Three quarks of masses 1, 3/2 and 3 with a Coulomb strength of 0.1

In the 3D continuum (ħ = 1), with no exchange symmetry imposed, H = p₁²/2 + p₂²/3 + p₃²/6 + Σ (rᵢⱼ − 1/(10rᵢⱼ)). Bound the lowest energy E at zero total momentum.

Final and intermediate bounds are rounded outwards (lower ones down, upper ones up), with their coefficients rounded in the safe direction. Gaps come from the printed numbers.

1. Sharing the kinetic energy. Each of these momenta is conjugate to its pair's separation, and is squared using p₁ + p₂ + p₃ = 0:
k₁₂ = 0.57p₁ − 0.43p₂, k₁₂² = 0.57p₁² + 0.43p₂² − 0.2451p₃²
k₁₃ = 2p₁/3 − p₃/3, k₁₃² = 2p₁²/3 − 2p₂²/9 + p₃²/3
k₂₃ = 0.6p₂ − 0.4p₃, k₂₃² = −0.24p₁² + 0.6p₂² + 0.4p₃²
The kinetic energy is at least 0.507k₁₂² + 0.444k₁₃² + 0.356k₂₃², term by term:
p₁²: 0.57·0.507 + (2/3)·0.444 − 0.24·0.356 ≤ 1/2
p₂²: 0.43·0.507 − (2/9)·0.444 + 0.6·0.356 ≤ 1/3
p₃²: −0.2451·0.507 + (1/3)·0.444 + 0.4·0.356 ≤ 1/6

2. The pairs. H is at least the sum of three pair Hamiltonians, each its ak² plus its potential. If φu > 0 and Q = r(h − ε)(φu)/φ ≥ 0, then h ≥ ε, by Barta's inequality. The polynomial u is the series solution of Q = 0, cut off and rounded down.
As 0.507 ≥ 1/1.98, pair 12 is at least h/1.98, with h = −∇² − 0.198/r + 1.98r.
ε = 3.37, φ = exp(−2.4r): Q = −ru″ − (2 − 4.8r)u′ + (4.602 − 9.13r + 1.98r²)u.
Then u = 1 + 2.30r + 2.08r² + 0.876r³ gives Q ≥ 0.002 + 0.0146r + 0.00916r² + 2.209r³ − 3.880r⁴ + 1.734r⁵ ≥ 0, as 3.880² ≤ 4·2.209·1.734.
As 0.444 ≥ 1/2.26, pair 13 is at least h/2.26, with h = −∇² − 0.226/r + 2.26r.
ε = 3.66, φ = exp(−2.5r): Q = −ru″ − (2 − 5r)u′ + (4.774 − 9.91r + 2.26r²)u.
Then u = 1 + 2.387r + 2.236r² + 0.9699r³ gives Q ≥ 0.004538r + 0.000694r² + 2.4146r³ − 4.5584r⁴ + 2.1919r⁵ ≥ 0, as 4.5584² ≤ 4·2.4146·2.1919.
As 0.356 ≥ 1/2.81, pair 23 is at least h/2.81, with h = −∇² − 0.281/r + 2.81r.
ε = 4.19, φ = exp(−2.8r): Q = −ru″ − (2 − 5.6r)u′ + (5.319 − 12.03r + 2.81r²)u.
Then u = 1 + 2.65r + 2.81r² + 1.44r³ gives Q ≥ 0.019 + 0.04535r + 0.06889r² + 5.493r³ − 9.428r⁴ + 4.046r⁵ ≥ 0, as 9.428² ≤ 4·5.493·4.046.
So E ≥ 3.37/1.98 + 3.66/2.26 + 4.19/2.81 ≥ 4.812.

3. A Gaussian. Take ψ = exp(−(2r₁₂² + 3r₁₃² + 4r₂₃²)/2), and read its coefficients as conductances, with Laplacian
L = [5, −2, −3; −2, 6, −4; −3, −4, 7].
With node 3 grounded, its inverse is [6, 2; 2, 5]/26.
The resistances Rᵢⱼ are 7 (12), 6 (13) and 5 (23), over 26. Each component of rᵢⱼ has the variance Rᵢⱼ/2, so ⟨r⟩ = 2√(R/π) and ⟨1/r⟩ = 2/√(πR), while ⟨pᵢ²⟩ = 3Lᵢᵢ/2. The kinetic energy is (3/4)(5 + 6/(3/2) + 7/3) = 17/2, Σ⟨1/r⟩ = 2√(26/π)·(1/√7 + 1/√6 + 1/√5) ≥ 7.0966, and Σ⟨r⟩ = 2(√7 + √6 + √5)/√(26π) ≤ 1.6224.

4. The upper bound. Stretching that state by t gives ⟨H⟩ ≤ 17/(2t²) + 1.6224t − 0.70966/t. At t = 2.1, E ≤ 4.997.

Result: 4.812 ≤ E ≤ 4.997. The gap is 9.6% of the trial state's kinetic energy, (17/2)/2.1² ≈ 1.93. Exact pair levels, which guided each ε, would give 4.962, and a basis of Gaussians gives 4.977 (both uncertified).

Second case. With no exchange symmetry imposed, H = p₁²/2 + p₂²/3 + p₃²/6 + Σ (rᵢⱼ − 0.4/rᵢⱼ).

1. Sharing the kinetic energy. As in the last case.

2. The pairs.
As 0.507 ≥ 1/1.98, pair 12 is at least h/1.98, with h = −∇² − 0.792/r + 1.98r.
ε = 2.71, φ = exp(−2.6r): Q = −ru″ − (2 − 5.2r)u′ + (4.408 − 9.47r + 1.98r²)u.
Then u = 1 + 2.20r + 1.94r² + 0.822r³ gives Q ≥ 0.008 + 0.0276r + 0.00952r² + 2.430r³ − 3.944r⁴ + 1.627r⁵ ≥ 0, as 3.944² ≤ 4·2.430·1.627.
As 0.444 ≥ 1/2.26, pair 13 is at least h/2.26, with h = −∇² − 0.904/r + 2.26r.
ε = 2.87, φ = exp(−2.7r): Q = −ru″ − (2 − 5.4r)u′ + (4.496 − 10.16r + 2.26r²)u.
Then u = 1 + 2.24r + 2.00r² + 0.841r³ gives Q ≥ 0.016 + 0.00704r + 0.0016r² + 2.147r³ − 4.025r⁴ + 1.900r⁵ ≥ 0, as 4.025² ≤ 4·2.147·1.900.
As 0.356 ≥ 1/2.81, pair 23 is at least h/2.81, with h = −∇² − 1.124/r + 2.81r.
ε = 3.10, φ = exp(−3r): Q = −ru″ − (2 − 6r)u′ + (4.876 − 12.1r + 2.81r²)u.
Then u = 1 + 2.43r + 2.38r² + 1.13r³ gives Q ≥ 0.016 + 0.04868r + 0.01188r² + 3.880r³ − 6.986r⁴ + 3.175r⁵ ≥ 0, as 6.986² ≤ 4·3.880·3.175.
So E ≥ 2.71/1.98 + 2.87/2.26 + 3.10/2.81 ≥ 3.741.

3. A Gaussian. As in the last case.

4. The upper bound. Stretching that state by t gives ⟨H⟩ ≤ 17/(2t²) + 1.6224t − 2.8386/t. At t = 1.9, E ≤ 3.944.

Result: 3.741 ≤ E ≤ 3.944. The gap is 8.6% of the trial state's kinetic energy, (17/2)/1.9² ≈ 2.35. Exact pair levels would give 3.857, and a basis of Gaussians gives 3.888 (both uncertified).